Frustrating spins 1/2 on a polyhedron of 12 triangles and 1 hexagon

All 10 sites have spin s = 1/2. H = Σ J Sᵢ·Sⱼ over 21 bonds:
J = 1 on 1–8, 2–8, 3–6, 3–8, 4–6, 5–6, 6–7, 6–9, 6–10, 7–8, 8–9, 8–10
J = x on 1–2, 1–9, 2–3, 3–4, 3–7, 4–5, 5–9, 7–10, 9–10
As x rises from 0, bound the first point x* at which the ground state's total spin changes.

Bounds are rounded outwards (lower ones down, upper ones up), and the intercepts and slopes of the states' lines are rounded up. Percentages come from the printed bounds.

Write H = A + xB. For x ≤ 0, Lieb–Mattis applies to the sublattices {1…5,7,9,10} and {6,8}, of spins 8×1/2 = 4 and 2×1/2 = 1, so S = 3. Let E be the lowest energy with S = 3, and F that of the other 5 sectors. Certified diagonalization (<0.1 s) gives, at x = 0:
S | multiplets | energy ≥ | slope ⟨B⟩ ≤
0 | 42 | −2.687 | 0.452
1 | 90 | −3.232 | 1.180
2 | 75 | −3.629 | 1.706
3 | 35 | −3.972 | 2.214
4 | 9 | −0.851 | 2.219
5 | 1 | 2.999 | 2.251

Split B into solvable pieces, with S(…) summing spins:
  0.5 S₃·S(2,4,7) ≥ −0.5×(1/2)×(3/2 + 1) = −0.625; likewise S₉·S(1,5,10)
  0.5 S₁·S(2,9) ≥ −0.5×(1/2)×(1 + 1) = −0.5; likewise S₂·S(1,3), S₄·S(3,5) and S₅·S(4,9)
  0.5 S₇·S(3,10) ≥ −0.5×(1/2)×(1 + 1) = −0.5; likewise S₁₀·S(7,9)
Pairs in several pieces get their full J: 2×0.5 = 1 on 1–2, 1–9, 3–7, 7–10 (and pairs equivalent by symmetry). So B ≥ −2×0.625 − 4×0.5 − 2×0.5 = −4.25. By Weyl, F ≥ −3.629 − 4.25x while E's state at x = 0 gives E ≤ −3.971 + 2.214x, so x* ≥ 0.342/6.464 ≥ 0.0529.

E and F are concave, so they lie above their chords and below their states' lines ⟨A⟩ + x⟨B⟩. The spin holds while one of E's lines is under F's chords, and has changed once one of F's lines is under E's chords. A coarse scan first finds the spin changed at x = 0.5, so start there.
x = 0.5: E ≥ −2.869 with line −3.966 + 2.198x, and F ≥ −3.565 (S = 1) with line −2.795 − 1.538x.
  −3.971 + 2.214x minus F's chord is −0.342 at 0 and 0.701 at 0.5, so x* ≥ 0.5×0.342/1.043 ≥ 0.16.
  −2.795 − 1.538x minus E's chord is 1.177 at 0 and −0.695 at 0.5, so x* ≤ 0.5×1.177/1.872 ≤ 0.32.
x = 0.2: E ≥ −3.53 with line −3.97 + 2.209x, and F ≥ −3.365 (S = 2) with line −3.437 + 0.37x.
  [0, 0.2] is safe: at worst, at 0.2, −3.528 < −3.365.
  −3.97 + 2.209x minus F's chord is −0.1632 at 0.2 and 0.6995 at 0.5, so x* ≥ 0.2 + 0.3×0.1632/0.8627 ≥ 0.256.
  −3.437 + 0.37x minus E's chord is 0.167 at 0.2 and −0.383 at 0.5, so x* ≤ 0.2 + 0.3×0.167/0.55 ≤ 0.292.
x = 0.3: E ≥ −3.309 with line −3.97 + 2.206x, and F ≥ −3.334 (S = 2) with line −3.405 + 0.238x.
  −3.97 + 2.206x minus F's chord is −0.1638 at 0.2 and 0.0258 at 0.3, so x* ≥ 0.2 + 0.1×0.1638/0.1896 ≥ 0.2863.
  −3.405 + 0.238x minus E's chord is 0.1726 at 0.2 and −0.0246 at 0.3, so x* ≤ 0.2 + 0.1×0.1726/0.1972 ≤ 0.2876.
x = 0.287: E ≥ −3.3372 with line −3.9703 + 2.2064x, and F ≥ −3.3372 (S = 2) with line −3.4096 + 0.2525x.
  −3.9703 + 2.2064x minus F's chord is −0.16402 at 0.2 and 0.0001368 at 0.287, so x* ≥ 0.2 + 0.087×0.16402/0.1641568 ≥ 0.2869.
  −3.4096 + 0.2525x minus E's chord is 0.0000675 at 0.287 and −0.02485 at 0.3, so x* ≤ 0.287 + 0.013×0.0000675/0.0249175 ≤ 0.2871.

So 0.2869 ≤ x* ≤ 0.2871. The width is 0.070% of the lower end, and Weyl's bound reached 18% of that end. To first order in x, S = 2 would cross at (−3.629 + 3.972)/(2.214 − 1.706) ≈ 0.675. Classical spins start to cant near 0.284. Further diagonalization finds a ground state with S = 2 at x = 0.288; S = 1 at x = 0.5; S = 0 at x = 1, 1.5, 2, 3, 5 and 10.